The best shape of cluster for the t–J model on a two-dimensional net with four-rings and four sites per cell at n = 1/2

Spin-½ electrons move on an infinite two-dimensional lattice with sites A, B, C and D in each cell, and the operators c are projected so that no site is doubly occupied. Each cell's bonds, with the far end's cell offset in brackets, are of three types:
  α: A–D, B–D, A–D(1,1), D–B(1,1)
  β: C–D, C–D(1,1)
  γ: A–B(1,0), B–A(0,1)
Coordination numbers are 4 for A and B, 2 for C, and 6 for D.

  H = Σ_bonds [−t T_ij + J(S_i·S_j − (1/4) n_i n_j)],

with T_ij = Σ_σ (c†_iσ c_jσ + h.c.), n_i = n_i↑ + n_i↓ and S_i the spin at i. Here t = 1 and J = 0.4. There are n = 1/2 electrons per site, or 2 per cell, and e is the ground-state energy per site.

Which of these clusters of five sites gives the highest lower bound on e? Sites are named by position, so B10 is site B of cell (1,0).
  (a) B00 D00 A01 C01 D01
  (b) A00 B10 C11 D11 D22
  (c) A00 D00 B10 C11 D11
  (d) A00 C00 D00 B10 A11
  (e) A00 C00 D00 A01 B11
  (f) B00 A01 C01 D01 B11
  (g) A00 C00 B10 C11 D11
  (h) A00 C00 D00 B10 D11
  (i) A00 C00 B10 A11 D11

Bounds are rounded outwards (lower ones down, upper ones up). Gaps come from the printed numbers.

Averaging a ground state over the lattice's symmetries keeps its energy and gives equivalent terms equal means. The equivalent sites are A ~ B. So if a cluster operator h has the same total coefficient, for each type of term, as one cell of H − μ Σ n_i, then 4e − 2μ = ⟨h⟩, which is at least the lowest level λ of h over all sectors of particle number and Sᶻ. Each bound has its own best μ, and a cluster's means refer to a mixture of the lowest states of h with the right density. A cell has four α bonds, two β bonds and two γ bonds, so with the sites numbered as listed, equal weights are:
cluster | bonds | shape | weight of a bond (α, β, γ) | of a site (A, C, D)
(a) | α 12 35, β 45, γ 13 | path | 2, 2, 2 | 1, 1, 1/2
(b) | α 14, β 34 35, γ 12 | path | 4, 1, 2 | 1, 1, 1/2
(c) | α 12 15, β 45, γ 13 | tree | 2, 2, 2 | 1, 1, 1/2
(d) | α 13, β 23, γ 14 45 | path | 4, 2, 1 | 2/3, 1, 1
(e) | α 13 35, β 23, γ 45 | tree | 2, 2, 2 | 2/3, 1, 1
(f) | α 24, β 34, γ 12 25 | tree | 4, 2, 1 | 2/3, 1, 1
(g) | α 15, β 25 45, γ 13 | tree | 4, 1, 2 | 1, 1/2, 1
(h) | α 13 15, β 23 25, γ 14 | 4-ring, one dangling site | 2, 1, 2 | 1, 1, 1/2
(i) | α 15 45, β 25, γ 13 34 | 4-ring, one dangling site | 2, 2, 1 | 2/3, 1, 1

Upper bounds come from trial states. Uncorrelated sites, filled at random, have energy −0.05. A Fermi sea with one fixed spin direction on each site (a net spin of 0.25 per site) gives e ≤ −0.7847. Separate strips holding 7/8 of the bonds, in matrix-product states of bond dimension 120, give e ≤ −0.8527. A gap is the distance from a lower bound to −0.8527, relative to the energy −0.05 + 0.8527 = 0.8027 gained over the uncorrelated sites.

Each bound is at its best μ. N lists the particle numbers in one optimal mixture, with uncertified probabilities.
cluster | equal weights | optimized weights | gap | N | seconds
(a) | −1.4572 | −1.4375 | 73% | 2 (0.47), 3 (0.53) | <0.1
(b) | −1.4993 | −1.4680 | 77% | 2 (0.46), 3 (0.54) | <0.1
(c) | −1.4216 | −1.4000 | 68% | 2 (0.47), 3 (0.53) | <0.1
(d) | −1.4989 | −1.4661 | 76% | 2 (0.49), 3 (0.51) | 0.1
(e) | −1.4208 | −1.4021 | 68% | 2 (0.49), 3 (0.51) | <0.1
(f) | −1.4238 | −1.4149 | 70% | 2 (0.50), 3 (0.50) | <0.1
(g) | −1.4240 | −1.4238 | 71% | 2 (0.62), 3 (0.38) | <0.1
(h) | −1.3455 | −1.3455 | 61% | 2 (0.50), 3 (0.50) | <0.1
(i) | −1.3455 | −1.3451 | 61% | 2 (0.52), 3 (0.48) | <0.1

Cluster (i) is best after optimization, while with equal weights (h) and (i) tie for best. Here a cluster with more bonds always gives the better optimized bound. Reweighting helps (d) most, by 0.0328.

The weights of (b), at μ = −0.54, round to
  h = −4 T_14 − 1.49 T_34 − 0.51 T_35 − 2 T_12 + 1.6 S_1·S_4 + 0.09 S_3·S_4 + 0.71 S_3·S_5 + 0.8 S_1·S_2 − 0.4 n_1 n_4 − 0.39 n_3 n_4 + 0.19 n_3 n_5 − 0.2 n_1 n_2 + 0.65 n_1 + 0.43 n_2 + 0.54 n_3 + 0.51 n_4 + 0.03 n_5.
With 0, 1, 2, … electrons the lowest levels are about 0.00, −4.11, −4.793, −4.790, −4.17, −0.47. The proved minimum gives e ≥ [−4.7934 − 0.54 × 2]/4 ≥ −1.4684. A separate certificate, not shown, has less rounded coefficients, and its own minimum over all particle numbers gives −1.4680.

For (i), at μ = −0.04, h is the sum over rows of the coefficient times the average of the operators.
operators | equal share | mean at equal shares (uncertified) | optimized coefficient, rounded
n_i on A and B, total 0.08:
  n_1, n_4 | 2/3 | 0.49 | 0.14
  n_3 | 1/3 | 0.46 | −0.06
The terms that leave no choice add −4(T_15 + T_45)/2 − 2 T_25 − 2(T_13 + T_34)/2 + 1.6(S_1·S_5 + S_4·S_5)/2 − 0.4(n_1 n_5 + n_4 n_5)/2 + 0.8 S_2·S_5 − 0.2 n_2 n_5 + 0.8(S_1·S_3 + S_3·S_4)/2 − 0.2(n_1 n_3 + n_3 n_4)/2 + 0.04 n_2 + 0.04 n_5.
The levels are about 0.00, −3.62, −5.301, −5.299, −4.35, −2.01. The proved minimum gives e ≥ [−5.3013 − 0.04 × 2]/4 ≥ −1.3454. A separate certificate with less rounded coefficients gives −1.3451. Equal weights let ⟨n_1⟩ exceed ⟨n_3⟩ by 0.03, and the optimum brings both to about 0.48.

The gap 0.4924 of (i) splits among the terms of H by the difference of their uncertified means:
term | coefficient per site | mean in the bound | in the best trial state | part of the gap
T_ij on α bonds | −1 | 0.6099 | 0.2755 | 0.334
T_ij on β bonds | −0.5 | 0.6200 | 0.5052 | 0.057
T_ij on γ bonds | −0.5 | 0.6467 | 0.5099 | 0.068
S_i·S_j on α bonds | 0.4 | −0.0975 | −0.0262 | 0.029
S_i·S_j on γ bonds | 0.2 | −0.0845 | −0.0412 | 0.009
Four smaller terms, not listed, make up −0.005.

Two shapes can share H, each adding its own λ. Pairing (i) with (h) gives −1.3379, and pairing it with (a), (b), (c), (d), (e), (f) or (g) gains nothing at this precision.

Result: −1.3379 ≤ e ≤ −0.8527, a gap of 60%. The lower bound comes from pairing (i) with (h), by a separate certificate that is not shown. The best mean-field energy found, −0.7847, is too high by 0.0680 to 0.5532.

With J tripled, the optimized bounds become (a) −1.6785, (b) −1.7422, (c) −1.6234, (d) −1.7181, (e) −1.6470, (f) −1.6632, (g) −1.7211, (h) −1.5743 and (i) −1.5759, so now (h) is best.